Temple and Lehmann bounds for a potential that changes its power in the s wave

In the continuum in three dimensions, H = −∇² + V(r) (ħ = 1, mass ½), with V(r) = 4√(1 + r). Bound the lowest level E with ℓ = 0, using N-term polynomials in r times r e^(−r) or in r² times r e^(−0.3r²) as reduced radial functions. Errors are relative to the kinetic energy.

Bounds are rounded outwards (lower ones down, upper ones up), and Temple's parameter ρ is rounded down. Errors and the gap come from the printed numbers.

Temple's bound, E ≥ ⟨H⟩ − σ²/(ρ − ⟨H⟩) with σ² = ⟨H²⟩ − ⟨H⟩², follows from (H − E)(H − ρ) ≥ 0. It needs a ρ above ⟨H⟩ and no higher than the rest of this sector's spectrum. Interval arithmetic shows V ≥ 10.1519 − 0.00891891/sinh²(0.33r) − 5.06772684 sech²(0.33r). That Pöschl–Teller potential, a constant plus α²s(s − 1)/sinh²(αr) − α²b(b + 1) sech²(αr) with α = 0.33, s = 0.91 and b = 6.34, adds −α²(b − s − 2n)² to that constant for n nodes. It therefore has its second level at 10.1519 − (0.33·3.43)² ≈ 8.871, so take ρ = 8.87. For reference, node counting gives 7.1069099 < E < 7.1069100, with a kinetic energy near 0.897. The tables give the N-term Ritz upper bound, that state's variance and Temple bound, and Lehmann's lower bound. Brackets give errors from the middle of the node count's interval.

For u = r e^(−r), Hu/u = 2/r − 1 + 4√(1 + r). ⟨1/r⟩ = 1 and ⟨√(1 + r)⟩ ≈ 1.559349, so ⟨H⟩ ≈ 7.237396. The square is 4/r² − 4/r + 17 + 16r + 16√(1 + r)/r − 8√(1 + r), so ⟨H²⟩ ≈ 8.0000 − 4.0000 + 17.0000 + 24.0000 + 22.3145 − 12.4748 ≈ 54.8397 and σ² ≈ 2.4598. Temple subtracts 2.4598/1.6326 ≈ 1.507.
With u normalized and ru added, the matrices of 1, H and H² are S ≈ [[1, 1.5], [1.5, 3]], H ≈ [[7.2374, 10.7567], [10.7567, 23.1769]] and G ≈ [[54.8397, 75.2538], [75.2538, 183.75]]. From the unrounded entries, Ritz's equation is λ² − 16.8255λ + 69.3795 ≈ 0. Lehmann's bound, the best Temple bound in the span, is the root below ρ of det(G − ρH − λ(H − ρS)), here λ² − 39.3416λ + 227.312 ≈ 0.
N | Ritz | its σ² | its Temple bound | Lehmann
1 | 7.238 (15%) | 2.46 | 5.73 (154%) | 5.73 (154%)
2 | 7.232 (14%) | 1.88 | 6.08 (114%) | 7.036 (7.9%)
3 | 7.1312 (2.7%) | 0.1604 | 7.038 (7.7%) | 7.0986 (0.93%)
4 | 7.1091 (0.24%) | 0.0787 | 7.064 (4.8%) | 7.0995 (0.83%)
6 | 7.10780 (0.099%) | 0.0312 | 7.090 (1.9%) | 7.1051 (0.20%)
8 | 7.106924 (0.0016%) | 0.000885 | 7.10642 (0.055%) | 7.10679 (0.013%)
At N = 8 (0.8 s), the Ritz state's innermost 1% of probability carries 83% of σ², and its outermost 1% carries 6%. The node count's ρ = 8.96 would take Lehmann's bound to 7.106856 (0.0060%).

For u = r e^(−0.3r²), Hu/u = 1.8 − 0.36r² + 4√(1 + r). ⟨r²⟩ = 5/2 = 2.5 and ⟨√(1 + r)⟩ ≈ 1.55521545, so ⟨H⟩ ≈ 7.1208618. The square is 19.24 + 16r − 1.296r² + 0.1296r⁴ + 14.4√(1 + r) − 2.88r²√(1 + r), so ⟨H²⟩ ≈ 19.24000 + 23.30770 − 3.24000 + 1.35000 + 22.39510 − 12.27980 ≈ 50.77300 and σ² ≈ 0.06633. Temple subtracts 0.06633/1.749 ≈ 0.03792.
Adding r²u gives S ≈ [[1, 2.5], [2.5, 10.4167]], H ≈ [[7.12086, 17.8053], [17.8053, 82.5731]] and G ≈ [[50.773, 127.071], [127.071, 666.695]]. From the unrounded entries, Ritz's equation is λ² − 16.25336λ + 65.03128 ≈ 0. Lehmann's is λ² − 17.2757λ + 72.1992 ≈ 0.
N | Ritz | its σ² | its Temple bound | Lehmann
1 | 7.1209 (1.6%) | 0.0663 | 7.082 (2.8%) | 7.082 (2.8%)
2 | 7.1209 (1.6%) | 0.0663 | 7.082 (2.8%) | 7.084 (2.6%)
3 | 7.1085 (0.18%) | 0.0158 | 7.0995 (0.83%) | 7.1008 (0.68%)
4 | 7.10797 (0.12%) | 0.0116 | 7.1013 (0.63%) | 7.1017 (0.58%)
6 | 7.10714 (0.026%) | 0.00402 | 7.1048 (0.24%) | 7.1049 (0.22%)
8 | 7.106989 (0.0088%) | 0.00191 | 7.1059 (0.11%) | 7.10594 (0.11%)
At N = 8 (0.7 s), the Ritz state's innermost 1% of probability carries 39% of σ², and its outermost 1% carries 7%.

With ρ = 8.87, the tables give at best 7.10679 ≤ E ≤ 7.106924, a gap of 0.015%.